Heisenberg network of seven spins with a staggered mode

With Pauli matrices X, Y, Z, and no cut-off on the quanta, whose energy is the unit,
H = h + a†a + gV(a + a†), g = 0.2,
h = 0.25(X₁X₂ + Y₁Y₂ + Z₁Z₂ + X₂X₃ + Y₂Y₃ + Z₂Z₃ + X₃X₄ + Y₃Y₄ + Z₃Z₄ + X₃X₇ + Y₃Y₇ + Z₃Z₇ + X₄X₅ + Y₄Y₅ + Z₄Z₅ + X₅X₆ + Y₅Y₆ + Z₅Z₆ + X₅X₇ + Y₅Y₇ + Z₅Z₇ + X₆X₇ + Y₆Y₇ + Z₆Z₇),
V = Z₁ − Z₂ + Z₃ − Z₄ + Z₅ + Z₆ − Z₇.
Enclose the lowest energy E.

Bounds are rounded outwards (lower ones down, upper ones up). Gaps come from the printed numbers.

h has the lowest level −2.952. With |A|² = A†A, dropping |a + gV|² leaves h − 0.04V² ≥ −4.115, where
V² = 7 − 2(Z₁Z₂ − Z₁Z₃ + Z₁Z₄ − Z₁Z₅ − Z₁Z₆ + Z₁Z₇ + Z₂Z₃ − Z₂Z₄ + Z₂Z₅ + Z₂Z₆ − Z₂Z₇ + Z₃Z₄ − Z₃Z₅ − Z₃Z₆ + Z₃Z₇ + Z₄Z₅ + Z₄Z₆ − Z₄Z₇ − Z₅Z₆ + Z₅Z₇ + Z₆Z₇).
The bound ignores the commutators
C = [h, V] = i(X₁Y₂ − Y₁X₂ − X₂Y₃ + Y₂X₃ + X₃Y₄ − Y₃X₄ + X₃Y₇ − Y₃X₇ − X₄Y₅ + Y₄X₅ + X₅Y₇ − Y₅X₇ + X₆Y₇ − Y₆X₇),
D = [V, C] = −4(X₁X₂ + Y₁Y₂ + X₂X₃ + Y₂Y₃ + X₃X₄ + Y₃Y₄ + X₃X₇ + Y₃Y₇ + X₄X₅ + Y₄Y₅ + X₅X₇ + Y₅Y₇ + X₆X₇ + Y₆Y₇),
C†C = 14 − 2(Z₁Z₂ − X₁X₃ − Y₁Y₃ + Z₂Z₃ − X₂X₄ − Y₂Y₄ − X₂X₇ − Y₂Y₇ + Z₃Z₄ − X₃X₆ − Y₃Y₆ + Z₃Z₇ + Z₄Z₅ − X₅X₆ − Y₅Y₆ + Z₅Z₇ + Z₆Z₇) + 4(X₃X₅ + Y₃Y₅ + X₄X₇ + Y₄Y₇) + 2(X₁Y₂X₃Y₄ − X₁Y₂Y₃X₄ − Y₁X₂X₃Y₄ + Y₁X₂Y₃X₄ + X₁Y₂X₃Y₇ − X₁Y₂Y₃X₇ − Y₁X₂X₃Y₇ + Y₁X₂Y₃X₇ − X₁Y₂X₄Y₅ + X₁Y₂Y₄X₅ + Y₁X₂X₄Y₅ − Y₁X₂Y₄X₅ + X₁Y₂X₅Y₇ − X₁Y₂Y₅X₇ − Y₁X₂X₅Y₇ + Y₁X₂Y₅X₇ + X₁Y₂X₆Y₇ − X₁Y₂Y₆X₇ − Y₁X₂X₆Y₇ + Y₁X₂Y₆X₇ + X₂Y₃X₄Y₅ − X₂Y₃Y₄X₅ − Y₂X₃X₄Y₅ + Y₂X₃Y₄X₅ − X₂Y₃X₅Y₇ + X₂Y₃Y₅X₇ + Y₂X₃X₅Y₇ − Y₂X₃Y₅X₇ − X₂Y₃X₆Y₇ + X₂Y₃Y₆X₇ + Y₂X₃X₆Y₇ − Y₂X₃Y₆X₇ − X₃X₄Y₅Y₇ − X₃Y₄Y₅X₇ − Y₃X₄X₅Y₇ − Y₃Y₄X₅X₇ + X₃Y₄X₆Y₇ − X₃Y₄Y₆X₇ − Y₃X₄X₆Y₇ + Y₃X₄Y₆X₇ − X₄Y₅X₆Y₇ + X₄Y₅Y₆X₇ + Y₄X₅X₆Y₇ − Y₄X₅Y₆X₇) + 4(X₃Y₄X₅Y₇ + Y₃X₄Y₅X₇).

Eigenstates have ⟨[H, Va]⟩ = ⟨(C − V)a − gV²⟩ = 0. Adding cg times this and its adjoint turns the square into |a + g(1 − c)V − gcC|², and leaves h − g²[(1 + c²)V² − c(1 − c)D + c²C†C]. Its lowest level, a lower bound on E for any c, is at least −4.093 at c = 0.03, −4.082 at 0.05, −4.067 at 0.1, −4.070 at 0.15 and −4.092 at 0.2 (near the best of eleven values tried, 50 ms in all). For c = 0.1 the operator is
h − 0.0404V² + 0.0036D − 0.0004C†C.

The adiabatic bound works with the coordinate q = (a + a†)/2 instead. The zero-point energy of an oscillator of frequency κ gives a†a ≥ (1 − κ²)q² − (1 − κ)/2, and what is left can be minimized at each q. The lowest level of h + 0.4qV is concave in q, so it lies above its chords, and its slope is at most 2.8 in size. At q = 0, ±0.2, …, ±1.6 it is at least −2.953, −3.18, −3.541, −3.965, −4.426, −4.909, −5.408, −5.918, −6.437. With κ = 0.15 the worst piece is −2.348 − 2.55q + 0.9775q² − 0.425, at q ≈ 1.304, so E ≥ −4.437. A finer and wider grid gives −4.435 at κ = 0.15, and a coherent state at q = 1.25 gives E ≤ −3.971.

Ritz gives −3.397 with 1 quantum, −3.689 with 2, −3.940 with 4 and −4.00060 with 8. From below, E ≥ x if every 128×128 pivot Fₙ = h + n − x − (n + 1)g²VFₙ₊₁⁻¹V is positive, where a completed square shows Fₙ ≥ n/2 for large n. With that and Ritz at 22 quanta, E is in [−4.0010362, −4.0010361] (0.3 s). Relative to the shift from h's level (≈ 1.05) the gaps are 11% (square), 6.3% (commutator) and 41% (adiabatic).

uncertified means | h | V² | D | C†C
lowest level at c = 0 | −2.56 | 38.75 | 20.77 | 22.19
at c = 0.1 | −2.51 | 39.99 | 19.50 | 22.92
Ritz state, with ⟨a†a⟩ ≈ 1.6 | −2.39 | 41.85 | 17.01 | 26.79

As g varies, with the lower bounds on the left:
g | square | commutator (c) | adiabatic (κ) | E | coherent state
0.05 | −3.000 | −2.992 (0.2) | −3.080 (0.82) | [−2.982, −2.981] | −2.958
0.1 | −3.160 | −3.130 (0.2) | −3.327 (0.55) | [−3.090, −3.089] | −3.019
0.15 | −3.499 | −3.450 (0.15) | −3.750 (0.3) | [−3.381, −3.380] | −3.326
0.2 | −4.115 | −4.067 (0.1) | −4.435 (0.15) | [−4.002, −4.001] | −3.971
0.3 | −6.280 | −6.247 (0.05) | −6.677 (0.05) | [−6.201, −6.200] | −6.188
0.4 | −9.572 | −9.549 (0.05) | −10.007 (0.05) | [−9.517, −9.516] | −9.511